Stretching zero-point energy of methyl vinyl ketone

Consider the 6 bonds to hydrogen of methyl vinyl ketone (SMILES C=CC(C)=O), with the dihedral O–C–C–C near 180°, leaving out all other motion: 1 is C–H (1.095 Å, a = 1.91 Å⁻¹); 2 is C–H (1.094 Å, a = 1.91 Å⁻¹); 3 is C–H (1.094 Å, a = 1.91 Å⁻¹); 4 and 5 are C–H (1.102 Å, a = 1.93 Å⁻¹); 6 is C–H (1.097 Å, a = 1.91 Å⁻¹). With Δrᵢ a bond's extension and aᵢ its Morse parameter, let xᵢ = aᵢΔrᵢ ∈ ℝ, pᵢ = −i∂/∂xᵢ and yᵢ = 1 − exp(−xᵢ). Wilson's kinetic matrix and B3LYP/def2-SVP force constants, rounded and without couplings under 0.4%, give symmetric matrices g and f. In cm⁻¹, H = p·gp + y·fy, with

p·gp = 66.1(p₁² + p₂² + p₃² + p₆²) + 67.5(p₄² + p₅²) − 4.6p₂p₃ − 3.1p₄p₅ − 3.4(p₄p₆ + p₅p₆),
y·fy = 38200y₁² + 38700(y₂² + y₃²) + 35700(y₄² + y₅²) + 37600y₆² + 310y₄y₅.

Bound its lowest eigenvalue E. All claims are about this model, not about experiment.

Bounds, including any figure marked "at least", are rounded outwards (lower ones down, upper ones up); within lower bounds, ε and d·η/2 are rounded up, and the bonds' energies down. The percentages below come from the printed numbers.

Uncoupled, each bond would be a Morse oscillator with energy √(gᵢᵢfᵢᵢ) − gᵢᵢ/4, in all 1572.506 + 1582.872 + 1582.872 + 2·1535.462 + 1559.977 = 9369.151. Since |2gᵢⱼpᵢpⱼ| ≤ ε(gᵢᵢpᵢ² + gⱼⱼpⱼ²) for ε = |gᵢⱼ|/√(gᵢᵢgⱼⱼ), and likewise for f, paying for the cross terms leaves the shares (1, 0.965, 0.965, 0.951, 0.951, 0.948) of the gᵢᵢ and (1, 1, 1, 0.995, 0.995, 1) of the fᵢᵢ. So E ≥ 1572.5 + 1555.21 + 1555.21 + 2·1493.98 + 1519.3 = 9190.18, and with one quantum in bond 4 the next level is at least 12081.88.

Completing a square with any vector field F(x) gives p·gp ≥ div F − F·g⁻¹F. Take F = N(y − η) for a matrix N with diagonal d, so that div F = Σdᵢ(1 − yᵢ), and put η = f⁻¹d/2. What remains is a quadratic form, and

E ≥ tr N − d·η/2 whenever f − Nᵀg⁻¹N ⪰ 0.

For N = diag(1589, 1571.3, 1571.3, 1517.4, 1517.4, 1536.1) that matrix has the pivots 1.50, 1300, 2.39, 1550, 1270, 5.52, and E ≥ 9302.5 − 96.23. The choice N = √(gf) makes the matrix vanish. Its trace is half the sum of the harmonic frequencies 3045.0, 3133.3, 3142.6, 3178.1, 3182.4, 3254.0, which before their rounding is at least 9467.7110. It has d = (1589.03, 1599.15, 1599.15, 1552.06, 1552.06, 1576.25) and η = (0.0208, 0.0207, 0.0207, 0.0216, 0.0216, 0.0210), whose unrounded values give d·η/2 ≤ 99.6769.

From above, take the product of exp(−bᵢ(1 − mᵢ)xᵢ + bᵢyᵢ), with b = (24.04, 24.2, 24.2, 23, 23, 23.85) and means ⟨y⟩ = m = (0.0208, 0.0207, 0.0207, 0.0216, 0.0216, 0.021). Its energy is 4635.16 (kinetic) + 4634.41 (variances) + 99.73 (m·fm). Ritz's method multiplies it by polynomials in y. Each distance below is to the best opposite bound, 9368.043400 or 9368.043402, relative to the anharmonic correction 99.6769.

method | bound | distance | time
N diagonal | ≥ 9206.27 | 162% | 30 ms
N on bonds that meet (14 entries) | ≥ 9368.0341 | 0.0093% | 20 ms
N full (36 entries) | ≥ 9368.0341 | 0.0093% | 5 ms
degree 0 (1 function) | ≤ 9369.3 | 1.3% | 30 ms
degree 2 (28 functions) | ≤ 9368.062 | 0.019% | 30 ms
degree 4 (210 functions) | ≤ 9368.043427 | 2.7×10⁻⁵% | 50 ms
degree 6 (924 functions) | ≤ 9368.043402 | 2.0×10⁻⁶% | 60 ms

Temple's inequality, with the variance 0.001546 at degree 6 and the next level's bound 12081.88, gives E ≥ 9368.043400. That beats the full N. So 9368.043400 ≤ E ≤ 9368.043402 for methyl vinyl ketone, and the uncoupled value is too high by at least 1.1.

Forcing some entries of N to zero, and maximizing its trace again, shows what the 5 kinds of pair with the largest |NᵢⱼNⱼᵢ| are worth; the loss is the fall in the lower bound. Couplings are relative to the geometric mean of the diagonal, and the correlation of the y's is the Ritz state's.

pairs | bonds | in g | in f | correlation | loss
(2,3) | C–H, C–H | −0.035 | 0 | −0.017 | 55
(4,6) (5,6) | C–H, C–H | −0.025 | 0 | −0.013 | 56
(4,5) | C–H, C–H | −0.023 | 0.004 | −0.014 | 28
(1,2) | C–H, C–H | 0 | 0 | 0.000 | <0.3
(1,3) | C–H, C–H | 0 | 0 | 0.000 | <0.3

For other masses, recalculate the full N, and the Ritz value at degree 6 with b and m adapted to the new g. A deuteron on bond 1 makes g₁₁ = 35.61 and 8952.9454 ≤ E ≤ 8952.9547. A deuteron on bond 2 makes g₂₂ = 35.61 and 8949.914 ≤ E ≤ 8949.925. A deuteron on bond 3 makes g₃₃ = 35.61 and 8949.914 ≤ E ≤ 8949.925. A deuteron on bond 4 makes g₄₄ = 36.37 and 8962.643 ≤ E ≤ 8962.654. A deuteron on bond 6 makes g₆₆ = 35.61 and 8955.985 ≤ E ≤ 8955.996. These brackets do not decide which site is lowest.

Gaps and ratios use the printed bounds unless stated. Intermediate decimals and uncertified values are each rounded from full precision. The final lower bound is from Temple's inequality.